The total spin of the ground state of a Heisenberg magnet on a tree of seven sites

Site i has spin sᵢ and spin vector Sᵢ (ħ = 1). How large can the total spin of a ground state be, and how much does a larger spin cost?
  (a) H = S₁·S₂ + S₂·S₃ + S₃·S₄ + S₃·S₅ + S₄·S₆ + S₅·S₇, with all spins 1/2
  (b) H = S₁·S₂ + 2S₂·S₃ + S₃·S₄ + 2S₃·S₅ + S₄·S₆ + S₅·S₇, with all spins 1/2

Bounds are rounded outwards (lower ones down, upper ones up). Percentages come from the rounded numbers as printed.

(a) First take 2a + 2b + 2c − d, where a = (1,2)(3,4)(5,7), b = (1,2)(3,5)(4,6), c = (2,3)(4,6)(5,7), d = (1,2)(4,6)(5,7) are products of singlets (↑↓ − ↓↑)/√2, with the free spin up. Between two of them, Sᵢ·Sⱼ is −3/4 or 3/4 times the overlap if their bonds link i to j in an odd or even number of steps, and otherwise 0. So
  ⟨a|H|a⟩ = (3/4)(−1 − 1 − 1) = −9/4
  ⟨a|b⟩ = 1/4, ⟨a|H|b⟩ = (3/16)(−1 − 1 − 1 − 1 − 1) = −15/16
  ⟨a|c⟩ = 1/4, ⟨a|H|c⟩ = (3/16)(−1 − 1 − 1 − 1 − 1) = −15/16
  ⟨a|d⟩ = −1/2, ⟨a|H|d⟩ = (−3/8)(−1 − 1 − 1 − 1) = 3/2
  ⟨b|H|b⟩ = (3/4)(−1 − 1 − 1) = −9/4
  ⟨b|c⟩ = 1/4, ⟨b|H|c⟩ = (3/16)(−1 − 1 − 1 − 1 − 1) = −15/16
  ⟨b|d⟩ = −1/2, ⟨b|H|d⟩ = (−3/8)(−1 − 1 − 1 − 1) = 3/2
  ⟨c|H|c⟩ = (3/4)(−1 − 1 − 1) = −9/4
  ⟨c|d⟩ = −1/2, ⟨c|H|d⟩ = (−3/8)(−1 − 1 − 1 − 1) = 3/2
  ⟨d|H|d⟩ = (3/4)(−1 − 1 − 1) = −9/4
and ⟨H⟩ = [4·(−9/4) + 8·(−15/16) + 8·(−15/16) − 4·(3/2) + 4·(−9/4) + 8·(−15/16) − 4·(3/2) + 4·(−9/4) − 4·(3/2) − 9/4]/[4 + 8·(1/4) + 8·(1/4) − 4·(−1/2) + 4 + 8·(1/4) − 4·(−1/2) + 4 − 4·(−1/2) + 1] = −2.79.

If the spins of two groups of sites add up to p ≥ q, the scalar product of their spin vectors is at least −q(p + 1). Two groups of sites whose spins add up to p and q have, at total spin S, a scalar product of at least [S(S+1) − p(p+1) − q(q+1)]/2. When a block's field μ equals one of its allowed values of S, S(S+1)/2 − μS is least there. A multiplet of spin 3/2 or more has a member with Σᵢ Sᵢᶻ ≥ 3/2. On it, write H as the sum of the left sides in
  (3/4)[S₁·S₂ − (S₁ + S₂)ᶻ] ≥ (3/4)[(2 − 2·(3/4))/2 − 1] = −9/16
  (3/4)[S₄·S₆ − (S₄ + S₆)ᶻ] ≥ −9/16
  (3/4)[S₅·S₇ − (S₅ + S₇)ᶻ] ≥ −9/16
  (1/4)[S₂·(S₁ + S₃) − (3/2)(S₁ + S₂ + S₃)ᶻ] ≥ (1/4)[(15/4 − 3/4 − 2)/2 − 9/4] = −7/16
  (3/4)S₃·(S₂ + S₄ + S₅) ≥ −(3/4)·(1/2)·(5/2) = −15/16
  (1/4)[S₄·(S₃ + S₆) − (3/2)(S₃ + S₄ + S₆)ᶻ] ≥ −7/16
  (1/4)[S₅·(S₃ + S₇) − (3/2)(S₃ + S₅ + S₇)ᶻ] ≥ −7/16
  (9/8)Σᵢ Sᵢᶻ ≥ 27/16
The shared terms add up: 3/4 + 1/4 = 1 for S₁·S₂, S₄·S₆, S₅·S₇, S₃·S₄, S₃·S₅; −3/4 − (1/4)·(3/2) + 9/8 = 0 for S₁ᶻ, S₂ᶻ, S₄ᶻ, S₆ᶻ, S₅ᶻ, S₇ᶻ; 1/4 + 3/4 = 1 for S₂·S₃; −(1/4)·(3/2) − (1/4)·(3/2) − (1/4)·(3/2) + 9/8 = 0 for S₃ᶻ. So its energy is at least −9/4 = −2.25.

Every ground state therefore has spin 1/2, and reaching spin 3/2 costs at least −9/4 + 279/100 = 0.54. Numerically (uncertified) the two energies are −2.827 and −1.813, so that is 53% of the true cost.

(b) First take 3a + 3b − c, where a = (1,2)(3,5)(4,6), b = (2,3)(4,6)(5,7), c = (1,5)(2,7)(4,6). So
  ⟨a|H|a⟩ = (3/4)(−1 − 2 − 1) = −3
  ⟨a|b⟩ = 1/4, ⟨a|H|b⟩ = (3/16)(−1 − 2 − 2 − 1 − 1) = −21/16
  ⟨a|c⟩ = −1/4, ⟨a|H|c⟩ = (−3/16)(−1 − 2 − 2 − 1 − 1) = 21/16
  ⟨b|H|b⟩ = (3/4)(−2 − 1 − 1) = −3
  ⟨b|c⟩ = −1/4, ⟨b|H|c⟩ = (−3/16)(−1 − 2 − 2 − 1 − 1) = 21/16
  ⟨c|H|c⟩ = (3/4)(−1) = −3/4
and ⟨H⟩ = [9·(−3) + 18·(−21/16) − 6·(21/16) + 9·(−3) − 6·(21/16) − 3/4]/[9 + 18·(1/4) − 6·(−1/4) + 9 − 6·(−1/4) + 1] = −753/212 ≤ −3.5518.

A multiplet of spin 3/2 or more has a member with Σᵢ Sᵢᶻ ≥ 3/2. On it, write H as the sum of the left sides in
  (1/2)[S₁·S₂ − (S₁ + S₂)ᶻ] ≥ (1/2)[(2 − 2·(3/4))/2 − 1] = −3/8
  S₄·S₆ − (S₄ + S₆)ᶻ ≥ (2 − 2·(3/4))/2 − 1 = −3/4
  (1/2)[S₅·S₇ − (S₅ + S₇)ᶻ] ≥ −3/8
  (1/6)S₂·(S₁ + S₃) ≥ −(1/6)·(1/2)·2 = −1/6
  (1/3)[S₂·(S₁ + S₃) − (3/2)(S₁ + S₂ + S₃)ᶻ] ≥ (1/3)[(15/4 − 3/4 − 2)/2 − 9/4] = −7/12
  (1/2)S₃·(S₂ + S₅) ≥ −(1/2)·(1/2)·2 = −1/2
  S₃·(S₂ + S₄ + S₅) ≥ −(1/2)·(5/2) = −5/4
  (1/6)S₅·(S₃ + S₇) ≥ −1/6
  (1/3)[S₅·(S₃ + S₇) − (3/2)(S₃ + S₅ + S₇)ᶻ] ≥ −7/12
  Σᵢ Sᵢᶻ ≥ 3/2
Here 1/2 + 1/6 + 1/3 = 1 for S₁·S₂, S₅·S₇; −1/2 − (1/3)·(3/2) + 1 = 0 for S₁ᶻ, S₂ᶻ, S₅ᶻ, S₇ᶻ; −1 + 1 = 0 for S₄ᶻ, S₆ᶻ; 1/6 + 1/3 + 1/2 + 1 = 2 for S₂·S₃; −(1/3)·(3/2) − (1/3)·(3/2) + 1 = 0 for S₃ᶻ; 1/2 + 1 + 1/6 + 1/3 = 2 for S₃·S₅. So its energy is at least −13/4 = −3.25.

Every ground state therefore has spin 1/2, and reaching spin 3/2 costs at least −13/4 + 753/212 = 16/53 ≥ 0.3018. Numerically the two energies are −3.632 and −2.665, so that is 31% of the true cost.